Electron capture from hydrogen (n = 2) into Na¹⁰⁺ (n = 14)

An electron in ℝ³ has H = −½Δ − 11/r_A − 1/r_B in atomic units, with A and B fixed R apart. In ξ = (r_A+r_B)/R and η = (r_B−r_A)/R, the level 14qσ of NaH¹¹⁺ has axial angular momentum m = 0, one node in ξ and 12 nodes in η, and 15rσ has one more in η (the names are those of the united atom). How close do their energies E come for 40 ≤ R ≤ 60?

Bounds are rounded outwards (lower ones down, upper ones up). Percentages and the tables' bounds on the gap come from the printed numbers.

A's n = 14 parabolic state with n₁ = 1, n₂ = 12 has E ≈ −0.3087 − 1/R − 21/R² − 430.1/R³, and B's n = 2 state with n₂ = 0 has E ≈ −1/8 − 11/R + 33/R² − 66/R³. To order 1/R these uncertified curves meet at 10/(9/49) = 54.4, and with all their terms at 47.4. Their combinations have 12 + 0 = 12 or 13 nodes in η.

With E = −2p²/R², 2r_Ar_B(H−E) is the sum of X = −∂(ξ²−1)∂ + p²(ξ²−1) − 12Rξ on ξ > 1 and Y = −∂(1−η²)∂ + p²(1−η²) − 10Rη on |η| < 1. Both levels use X's second eigenvalue α, with Y's 13th or 14th β. Those never coincide, so 14qσ and 15rσ can't cross. As α + β grows with p and vanishes at a level, the level is above a trial energy exactly when α + β > 0 there. On Laguerre and Legendre series, X and Y are diagonal plus a sum of squares. Dropping the squares beyond a cut gives exact floors under α and β, and zeroing the coefficients beyond it gives ceilings.
At R = 46.8 and p = 19.5, 14qσ has α ≤ −490.1 and β ≤ 490.0, so α + β ≤ −0.1, and 15rσ has α ≥ −490.17 and β ≥ 490.37, so α + β ≥ 0.2. In Y, 380.3(1−η²) − 468.0η crests at η = −0.62 with the value 524.3, 34.3 above 14qσ's β ≈ 490.0, so the electron has to tunnel from B to A.

At 46.8, cuts at N Laguerre and L Legendre terms give:
N | L | 14qσ | 15rσ | apart by at least | time
3 | 24 | [−0.860, −0.333] | [−0.706, −0.302] | overlap | 10 ms
4 | 27 | [−0.520, −0.346] | [−0.470, −0.324] | overlap | 20 ms
4 | 30 | [−0.402, −0.346] | [−0.362, −0.339] | overlap | 20 ms
5 | 33 | [−0.3500, −0.3472] | [−0.3475, −0.3462] | overlap | 20 ms
5 | 36 | [−0.34772, −0.34747] | [−0.34713, −0.34688] | 0.00034 | 20 ms
6 | 39 | [−0.347495, −0.347490] | [−0.346906, −0.346900] | 0.000584 | 20 ms

From 40 to 60 the two trade places. The last column has each one's probability (uncertified) of being on B's side of the crest in Y's potential.
R | 14qσ | 15rσ | gap ≤ | on B
40 | [−0.384, −0.383] | [−0.362, −0.361] | 0.023 | 0.98, 0.05
46.5 | [−0.3487, −0.3486] | [−0.3476, −0.3475] | 0.0012 | 0.90, 0.10
46.7 | [−0.34784, −0.34783] | [−0.34717, −0.34716] | 0.00068 | 0.71, 0.29
46.8 | [−0.3474909, −0.3474908] | [−0.3469010, −0.3469009] | 0.000590 | 0.48, 0.52
46.9 | [−0.34722, −0.34721] | [−0.34657, −0.34656] | 0.00066 | 0.25, 0.75
47.2 | [−0.3467, −0.3466] | [−0.3454, −0.3453] | 0.0014 | 0.04, 0.96
60 | [−0.335, −0.334] | [−0.301, −0.300] | 0.035 | <0.01, >0.99

A table says nothing between its rows, but the product RE falls as R grows, by the virial theorem. So on a stretch [x, y] the gap is at least (y × 15rσ's floor at y − x × 14qσ's ceiling at x)/y. For instance,
on [54.6, 60], (54.6×0.338 − 60×0.301)/60 ≥ 0.00658;
on [51.5, 54.6], (51.5×0.341 − 54.6×0.317)/54.6 ≥ 0.00463;
on [49.7, 51.5], (49.7×0.343 − 51.5×0.328)/51.5 ≥ 0.00301;
on [46.827, 46.862], (46.827×0.34741 − 46.862×0.34671)/46.862 ≥ 0.000440;
on [46.794, 46.827], (46.794×0.3475 − 46.827×0.34682)/46.827 ≥ 0.000435;
on [46.759, 46.794], (46.759×0.34762 − 46.794×0.34692)/46.794 ≥ 0.000439;
on [42.4, 44.3], (42.4×0.3692 − 44.3×0.3515)/44.3 ≥ 0.00186;
on [40, 42.4], (40×0.383 − 42.4×0.356)/42.4 ≥ 0.00532.
25 stretches prove a gap of at least 0.000400, 44 stretches (1.1 s) prove 0.000550, and 77 stretches (2.0 s) prove 0.000580. So the least gap is in [0.000580, 0.000590], which fixes it to 1.7%; its top end is 0.47% of hydrogen's n = 2 binding energy.

The slopes of the two series differ by 10/R² − 108/R³ − 1092/R⁴ = 0.00328 at R = 46.8. With that, Landau–Zener theory (no bound) gives even odds of capture in one passage at the radial speed π(0.000590)²/(2 ln 2 × 0.00328) = 0.00024.